Lowest level of a quantum-well structure with 500 meV barriers

In this cross-section the outer rectangles reach to infinity. The inner columns are 8, 4 and 6 nm wide, and the inner rows, from the top, 8, 4 and 5 nm high.

  1    2    3    4    5
  6   [7]  [8]  [9]  10
 11   12  [13] [14]  15
 16  [17] [18] [19] [20]
 21  [22]  23  [24]  25

Brackets mark the well material, with V = 0 and effective mass m = 0.04. Elsewhere V = 500 meV and m = 0.08. Bound the lowest level E of −∇·c∇ + V in the plane, where c = (38.1/m) meV·nm², and its binding energy below the continuum of the quantum wells. Where is the coarse lower bound's slack?

Bounds, including those on the binding energy, are rounded outwards (lower ones down, upper ones up). Gaps and binding energies come from the printed bounds.

In meV and nm, c = 952.5 in the well and 476.3 outside. Motion along any one column or row costs at least that line's one-dimensional lowest level ε.

line | well widths | ε ≥
column 1, 6, 11, 16, 21 | no well | 500
column 2, 7, 12, 17, 22 | 8 nm and unbounded | 0
column 3, 8, 13, 18, 23 | 17 nm | 21.5
column 4, 9, 14, 19, 24 | unbounded | 0
column 5, 10, 15, 20, 25 | 5 nm | 121.8
row 1, 2, 3, 4, 5 | no well | 500
row 6, 7, 8, 9, 10 | 18 nm | 19.6
row 11, 12, 13, 14, 15 | 10 nm | 49
row 16, 17, 18, 19, 20 | unbounded | 0
row 21, 22, 23, 24, 25 | 8 nm and 6 nm | 67.1

The outermost lines put the continuum's edge between 67.159 and 67.160. With ε as the potential along the other axis, and the smaller c throughout, the adiabatic bound is E ≥ 17.8 by columns and 31.7 by rows. Hard walls around a 10×17 nm rectangle give E ≤ 952.5×389π²/28900 ≤ 126.6, too high to show binding.

Hersch's method gives each shared border its own number p, and adds p∫ψ² over that border to the energy on one side and −p∫ψ² on the other, which changes nothing in total. Each rectangle then separates into intervals with these Robin coefficients at their ends (c∂ψ/∂n + pψ = 0), and E is at least the lowest rectangle's level. The table gives each interval's two coefficients and its ground state, with rounded constants and coordinates measured within the rectangle, and adds up the exact levels, each rounded down.

rectangle | x ends: ground state | y ends: ground state | level ≥
1 | (open, −335): exp(0.703x) | (−315, open): exp(−0.661y) | 500 − 235.7 − 208.4 = 55.9
2 | (335, −15): sin(0.144x + 0.20) | (−465, open): exp(−0.976y) | 500 + 9.9 − 454.1 = 55.8
3 | (15, 10): cos(0.113x − 0.27) | (−465, open): exp(−0.976y) | 500 + 6.1 − 454.1 = 52.0
4 | (−10, 290): sin(0.193(6−x) + 0.31) | (−470, open): exp(−0.987y) | 500 + 17.6 − 463.9 = 53.7
5 | (−290, open): exp(−0.609x) | (−360, open): exp(−0.756y) | 500 − 176.6 − 272.2 = 51.2
6 | (open, −480): exp(1.01x) | (445, 315): sin(0.300y + 0.31) | 500 − 483.8 + 43.0 = 59.2
7 | (480, −120): sinh(0.0907x + 0.18) | (290, 465): sin(0.248(8−y) + 0.47) | −7.9 + 58.7 = 50.8
8 | (120, 5): cos(0.168x − 0.64) | (5, 465): sin(0.161(8−y) + 0.32) | 27.0 + 24.5 = 51.5
9 | (−5, 475): sin(0.195(6−x) + 0.37) | (−40, 470): sin(0.125(8−y) + 0.25) | 36.2 + 14.8 = 51.0
10 | (−475, open): exp(−0.997x) | (65, 360): sin(0.227(8−y) + 0.29) | 500 − 473.8 + 24.6 = 50.8
11 | (open, −20): exp(0.0420x) | (−440, −445): cosh(0.969y − 1.9) | 500 − 0.9 − 447.1 = 52.0
12 | (20, −325): cosh(0.682x + 0.062) | (−290, −290): cosh(0.691y − 1.4) | 500 − 221.8 − 227.4 = 50.8
13 | (325, −15): cos(0.228x − 0.98) | (10, −5): cos(0.0353y − 0.29) | 49.5 + 1.1 = 50.6
14 | (15, 380): sin(0.198(6−x) + 0.46) | (15, 40): cos(0.118y − 0.13) | 37.4 + 13.3 = 50.7
15 | (−380, open): exp(−0.798x) | (−250, −65): cosh(0.547(4−y) − 0.25) | 500 − 303.3 − 142.7 = 54.0
16 | (open, −480): exp(1.01x) | (20, 440): sin(0.284(5−y) + 0.30) | 500 − 483.8 + 38.3 = 54.5
17 | (480, −125): sinh(0.100x + 0.20) | (95, 290): cos(0.252y − 0.38) | −9.6 + 60.2 = 50.6
18 | (125, −35): cos(0.129x − 0.79) | (295, −10): sin(0.192y + 0.56) | 15.8 + 35.1 = 50.9
19 | (35, 190): cos(0.176x − 0.21) | (165, −15): cos(0.150y − 0.86) | 29.4 + 21.5 = 50.9
20 | (−190, open): exp(−0.199x) | (310, 250): cos(0.305y − 0.82) | −38.0 + 88.8 = 50.8
21 | (open, −460): exp(0.966x) | (open, −20): exp(0.0420y) | 500 − 444.4 − 0.9 = 54.7
22 | (460, 315): sin(0.251x + 0.48) | (open, −95): exp(0.0997y) | 60.2 − 9.5 = 50.7
23 | (−315, −325): cosh(0.745x − 1.4) | (open, −295): exp(0.619y) | 500 − 264.2 − 182.8 = 53.0
24 | (325, 340): cos(0.292x − 0.86) | (open, −165): exp(0.173y) | 80.9 − 28.6 = 52.3
25 | (−340, open): exp(−0.714x) | (open, −310): exp(0.651y) | 500 − 242.8 − 201.8 = 55.4

Hence E ≥ 50.6, set by rectangles 13 and 17. Subdividing tightens this. Each row below uses the optimal p on its grid for the lower bound, and Rayleigh–Ritz with piecewise biquadratic functions for the upper one. Those end in exponential tails.

parts per inner side | per open side | numbers p | lower | upper | gap/binding | time
1 | 1 | 40 | 51.11 | 60.94 | 75% | 10 ms
2 | 2 | 180 | 52.87 | 54.77 | 15% | 30 ms
4 | 4 | 760 | 53.69 | 54.17 | 3.7% | 70 ms
8 | 8 | 3120 | 53.96 | 54.08 | 0.92% | 0.3 s
16 | 17 | 13284 | 54.040 | 54.070 | 0.23% | 2.7 s

It binds by 13.089 to 13.120 meV (the table divides by the first), where the adiabatic bound allows 35.5 and the certificate 16.6.

With undivided rectangles, the best p makes all 25 levels equal, and their Lagrange multipliers act as probabilities. On the best trial state the 25 inequalities have a total slack of 54.070 − 51.11 ≈ 3.0. The shares, uncertified, are:

rectangle | multiplier | trial probability | slack
9 | 13.9% | 16.3% | 1.7%
14 | 14.6% | 15.2% | 2.6%
8 | 12.8% | 14.4% | 6.1%
19 | 14.1% | 14.0% | 4.1%
13 | 10.0% | 9.9% | 2.1%
18 | 8.6% | 8.0% | 4.9%
7 | 7.0% | 7.1% | 7.4%
24 | 4.4% | 3.6% | 4.0%
17 | 4.3% | 3.5% | 11.3%
22 | 4.6% | 2.7% | 6.0%
20 | 3.0% | 2.2% | 4.5%
12 | 0.8% | 1.0% | 17.6%
23 | 0.5% | 0.6% | 11.5%
15 | 0.4% | 0.5% | 9.2%
10 | 0.2% | 0.3% | 0.5%
25 | 0.3% | 0.2% | 6.2%
the other nine together | 0.5% | 0.5% | 0.3%